Weighted clusters for the spin-1/2 XXZ model in a field on a bond-depleted face-centred cubic lattice, J = (1, 0.5), Δ = 2, h = 2

Spins 1/2 sit on an infinite face-centred cubic lattice with 1/6 of its bonds removed. Its 3D cell has two sites (A, B), and B(−1,0,0) is B shifted by (−1,0,0) cells. Each cell's ten bonds form two symmetry classes:
class 1, J₁ = 1: A–B, A–B(−1,0,0), A–B(0,1,0), A–B(0,0,1), A–B(−1,1,0), A–B(−1,0,1), A–B(0,1,1), A–B(−1,1,1) (making a connected net)
class 2, J₂ = 0.5: A–A(1,0,0), A–A(0,1,0) (making sheets)
H = Σ J (SˣᵢSˣⱼ + SʸᵢSʸⱼ + Δ SᶻᵢSᶻⱼ) − h Σ Sᶻᵢ counts each bond once, with Δ = 2, h = 2 and ħ = 1. Bound the ground-state energy per site, e.

Bounds are rounded outwards (lower ones down, upper ones up), and the levels in the term-by-term sum down. Gaps and percentages come from the printed numbers.

Let t₁, t₂ be the means of ⟨SˣSˣ + SʸSʸ⟩ over each class, z₁, z₂ those of ⟨SᶻSᶻ⟩ over each class and m(A), m(B) those of ⟨Sᶻ⟩ over each letter's sites. Then e = 4t₁ + 0.5 t₂ + 8z₁ + z₂ − m(A) − m(B). Let each bond take the field 0.2 |J| from an A site and 0.25 |J| from a B site. One bond splits by its total Sᶻ, with levels −0.5 ± √0.250625, 0.275, 0.725 in class 1; −0.5, 0, 0.15, 0.35 in class 2. Term by term, e ≥ −4 × 1.0007 − 0.5 = −4.5028.

Any state bounds e from above. These repeat a unit along the given cell vectors, perhaps with commuting or disjoint gates on top, so that interval arithmetic can evaluate them on the infinite lattice.
optimized unit | repeated by | e ≤
two unentangled spins | (1,0,0) (0,1,0) (0,0,1) | −1.75 + 10⁻⁶
two spins with 10 commuting gates exp(−iθSᶻSᶻ), one a bond, in local axes | (1,0,0) (0,1,0) (0,0,1) | −1.8280
one 16-site cluster | (2,0,−1) (1,1,1) (0,2,−1) | −1.7907
one 14-site cluster joined by three 4-site and one 2-site gate | (2,1,0) (1,−1,−1) (0,2,−1) | −1.8094

For Anderson's cluster bound, spread one cell's total couplings, 8 for t₁, 1 for t₂, 16 for z₁, 2 for z₂, −2 for m(A) and −2 for m(B), over the matching terms in a cluster, to make an operator W. Averaged over its symmetry copies, ⟨W⟩ = 2e in the ground state, so e ≥ λ/2 for its lowest eigenvalue λ. The weights can be tuned, and other terms added with weights that cancel over equivalent places, since neither changes that average. These are six of 50 clusters tried with tuned weights, each the best trade-off of bound and simplicity in its size range, except V, picked as a weaker contrast:
I, a triangle with two of its 21 neighbours: A, B, A(1,0,0), A(0,0,−1), A(1,0,−1)
II, B with five of its eight neighbours and one further site: B, A(0,0,−1), A(1,0,−1), A(0,−1,−1), A(1,−1,−1), B(0,0,−1), A
III, B with its eight neighbours: B, A, A(1,0,0), A(0,−1,0), A(0,0,−1), A(1,−1,0), A(1,0,−1), A(0,−1,−1), A(1,−1,−1)
IV, a triangle with nine of its 21 neighbours: A, B, A(1,0,0), B(0,0,1), A(0,−1,0), A(1,−1,0), B(1,0,0), B(−1,0,0), A(0,0,−1), A(1,0,−1), A(0,−1,−1), A(1,−1,−1)
V, a class-2 square with eight of its 26 neighbours: A, A(1,0,0), A(1,1,0), A(0,1,0), B, B(0,0,1), B(1,1,0), B(−1,1,0), B(0,2,0), B(1,1,1), B(−1,1,1), B(0,2,1)
VI, a triangle with ten of its 21 neighbours and one further site: A, B, A(1,0,0), B(0,1,0), B(0,0,1), A(0,−1,0), A(1,−1,0), A(0,0,−1), A(1,0,−1), B(1,0,0), B(−1,0,0), A(0,−1,−1), A(1,−1,−1), B(0,0,−1)

The table has certified lower bounds on e, with the number of free weights in brackets. The gap is from a row's best bound to the best trial state's energy, relative to that energy's magnitude, 1.8280.
cluster | sites | bonds by class | equal weights | tuned weights | added pair terms | added three-site terms | gap | seconds
I | 5 | 4+2 | −2.1466 | none free | none free | none free | 17% | <0.1
II | 7 | 9+4 | −2.0481 | −2.0120 (18) | −2.0120 (20) | −2.0120 (63) | 10% | 0.7
III | 9 | 8+8 | −1.9322 | none free | none free | none free | 5.7% | 0.6
IV | 12 | 20+8 | −1.9762 | −1.8898 (17) | −1.8890 (23) | −1.8870 (146) | 3.2% | 20
V | 12 | 16+4 | −2.1009 | none free | none free | none free | 15% | 0.7
VI | 14 | 28+8 | −1.9414 | −1.8755 (20) | −1.8740 (36) | not run | 2.5% | 23
On VI, tuned weights close 58% of the gap from −1.9414 and added pair terms 1.3%. The 9 sites of III beat the 12 of V by 0.1687.

Number the sites of III from 1 to 9. Equal weights put 1 for t₁ on 1–2, 1–3, 1–4, 1–5, 1–6, 1–7, 1–8, 1–9; 0.125 for t₂ on 2–3, 2–4, 3–6, 4–6, 5–7, 5–8, 7–9, 8–9; 2 for z₁ on 1–2, 1–3, 1–4, 1–5, 1–6, 1–7, 1–8, 1–9; 0.25 for z₂ on 2–3, 2–4, 3–6, 4–6, 5–7, 5–8, 7–9, 8–9; −0.25 for m(A) on 2, 3, 4, 5, 6, 7, 8, 9; −2 for m(B) on 1. For total Sᶻ = 3/2, 5/2, 7/2, 9/2, W's lowest levels are −2.8249, −3.2438, −3.8643, 2.5000, and no other sector goes below the least of them. Interval Cholesky factorization proves W ≥ −3.8644, so e ≥ −1.9322.

The best lower bound is the table's entry for VI with added pair terms, whose certificate isn't printed. So −1.8740 ≤ e ≤ −1.8280, which is 0.0780 to 0.1240 below the unentangled state's −1.75.
uncertified mean | optimum of cluster VI | best trial state | difference × coefficient in e
t₁ | −0.0649 | −0.0381 | 0.1072
t₂ | 0.0132 | 0.0058 | −0.0037
z₁ | −0.2297 | −0.2396 | −0.0792
z₂ | 0.2336 | 0.2382 | 0.0046
m(A) | 0.4621 | −0.4880 | 0.9501
m(B) | −0.4451 | 0.4880 | −0.9331
The last column adds up to 0.0459, which differs from cluster VI's gap of 0.0460 owing to rounding.

Retuning cluster IV, without added terms, at other values of h gives these bounds, beside some of its uncertified means:
h | e ≥ | m(A) | m(B)
0.5 | −1.8721 | 0.49 | −0.47
1 | −1.8774 | 0.48 | −0.46
1.5 | −1.8833 | 0.48 | −0.46
2.5 | −1.8972 | 0.48 | −0.45
3 | −1.9057 | 0.47 | −0.44
4 | −1.9272 | 0.46 | −0.41
Used as a trial state at another h, the original ground state has energy e + (−0.5 m(A) − 0.5 m(B))(h − 2), which can't be below that row's bound. Since e ≤ −1.8280, h = 4 gives 0.5 m(A) + 0.5 m(B) ≤ (−1.9272 + 1.8280)/(−2) ≤ 0.050 and h = 0.5 gives 0.5 m(A) + 0.5 m(B) ≥ (−1.8721 + 1.8280)/1.5 ≥ −0.030.